Temple and Schur bounds for Fe₄ as a sulfide-bridged cubane

Sites 1, 3, 4 are Fe²⁺ (s = 2); site 2 is Fe³⁺ (s = 5/2). H = Σ J Sᵢ·Sⱼ over 6 bonds (model values, cm⁻¹):
J = 150 on 1–2, 2–3
J = 120 on 2–4
J = 55 on 3–4
J = 50 on 1–3
J = 40 on 1–4
Bound E(S), the lowest energy of total spin S, and find the ground state's spin.

Bounds are rounded outwards (lower ones down, upper ones up), and the squared elements w and the terms of Schur's sum are rounded up. Errors and differences come from the printed numbers.

With S(…) summing spins, H is H₀ = 40 S₁·S₄ + 50 S(1,4)·S₃ + 150 S(1,3,4)·S₂ plus V = −30 S₂·S₄ + 5 S₃·S₄. If S(1,4) and S(1,3,4) have spins a and b, H₀ has Kambe's levels ε = −5 a(a+1) − 50 b(b+1) + 75 S(S+1) − 1046.25. Piece by piece,
  −30 S₂·S₄ ≥ −30×(5/2)×2 = −150
  5 S₃·S₄ ≥ −5×2×(2 + 1) = −30
So V ≥ −150 − 30 = −180.

By Weyl, a sector's nth level is at least its nth ε − 180; ρ is this bound for n = 2. Its first Kambe state has ⟨H⟩ = η ≥ E, where each bond of V adds J × projection factors × the dot product of the groups it joins. V's squared elements w to other states follow from 6j symbols, and only nonzero ones are listed. Temple gives E ≥ η − Σw/(ρ − η) if η < ρ. The Schur complement gives E ≥ L if L < ρ and Σ w/(ε − 180 − L) ≤ η − L.

S = 7/2, 18 multiplets: (a, b) = (4, 6) at ε = −2065, (4, 5) at −1465, (3, 5) at −1425, (4, 4) at −965, …
  η = −2065 − 30×(1/3)×(−35/2) + 5×(1/2)×8 = −1870, and ρ = −1645.
  To (4, 5) at −1465: w = 30²×455/792 < 517.1
  To (3, 5) at −1425: w = 30²×455/264 < 1552
  Temple: E ≥ −1870 − 2069.1/225 ≥ −1879.20.
  Schur: L = −1877.91 works, as 517.1/232.91 + 1552/272.91 ≤ 2.221 + 5.687 = 7.908 ≤ 7.91.

S = 5/2, 18 multiplets: (a, b) = (4, 5) at ε = −1990, (3, 5) at −1950, (4, 4) at −1490, (3, 4) at −1450, …
  η = −1990 − 30×(11/30)×(−15) + 5×(1/2)×2 = −1820, and ρ = −2130.
  To (3, 5) at −1950: w = (−30 − 2×5)²×3/4 = 1200
  To (4, 4) at −1490: w = 30²×7/8 = 787.5
  To (3, 4) at −1450: w = 30²×11/8 = 1237.5
  Temple fails, as η ≥ ρ.
  Schur: L = −2133.88 works, as 1200/3.88 + 787.5/463.88 + 1237.5/503.88 ≤ 309.279 + 1.698 + 2.456 = 313.433 ≤ 313.88.

S = 3/2, 15 multiplets: (a, b) = (4, 4) at ε = −1865, (3, 4) at −1825, (2, 4) at −1795, (4, 3) at −1465, …
  η = −1865 − 30×(17/40)×(−25/2) + 5×(1/2)×(−3) = −1713.125, and ρ = −2005.
  To (3, 4) at −1825: w = (−5×30 − 8×5)²×99/1792 < 1995
  To (4, 3) at −1465: w = 30²×1485/1792 < 745.9
  To (3, 3) at −1425: w = 30²×12375/12544 < 887.9
  Temple fails, as η ≥ ρ.
  Schur: L = −2011.78 works, as 1995/6.78 + 745.9/366.78 + 887.9/406.78 ≤ 294.248 + 2.034 + 2.183 = 298.465 ≤ 298.655.

S = 1/2, 9 multiplets: (a, b) = (4, 3) at ε = −1690, (3, 3) at −1650, (2, 3) at −1620, (1, 3) at −1600, …
  η = −1690 − 30×(13/24)×(−10) + 5×(1/2)×(−7) = −1545, and ρ = −1830.
  To (3, 3) at −1650: w = (−5×30 − 6×5)²×25/336 < 2410.8
  To (4, 2) at −1390: w = 30²×25/72 = 312.5
  To (3, 2) at −1350: w = 30²×25/56 < 401.79
  Temple fails, as η ≥ ρ.
  Schur: L = −1838.29 works, as 2410.8/8.29 + 312.5/268.29 + 401.79/308.29 ≤ 290.8083 + 1.1648 + 1.3033 = 293.2764 ≤ 293.29.

Diagonalization certifies −1873.9173 ≤ E(7/2) ≤ −1873.9172. Errors from that upper end, relative to η − E ≈ −1870 + 1873.9172 = 3.9172, with Schur and Ritz keeping the lowest Kambe states exactly:
  Weyl: ≥ −2245 (9473%)
  Temple: ≥ −1879.20 (135%)
  1 state: ≥ −1877.91 (102%), ≤ −1870 (100%)
  2 states: ≥ −1877.06 (80%), ≤ −1870.96 (75%)
  3 states: ≥ −1873.930 (0.33%), ≤ −1873.868 (1.3%)
  5 states: ≥ −1873.9251 (0.20%), ≤ −1873.890 (0.69%)
  9 states: ≥ −1873.9174 (<0.01%), ≤ −1873.9171 (<0.01%)

For other spins Weyl gives E(9/2) ≥ −1570 from (4, 6), E(11/2) ≥ −745 from (4, 6), E(13/2) ≥ 230 from (4, 6), and no less for the rest. That leaves S = 3/2, 5/2 and 7/2 open. With every sector diagonalized, E(7/2) ≤ −1873.9172 and any other spin has E ≥ −1852.793, so 7/2 is lowest, by at least 21.1242 cm⁻¹.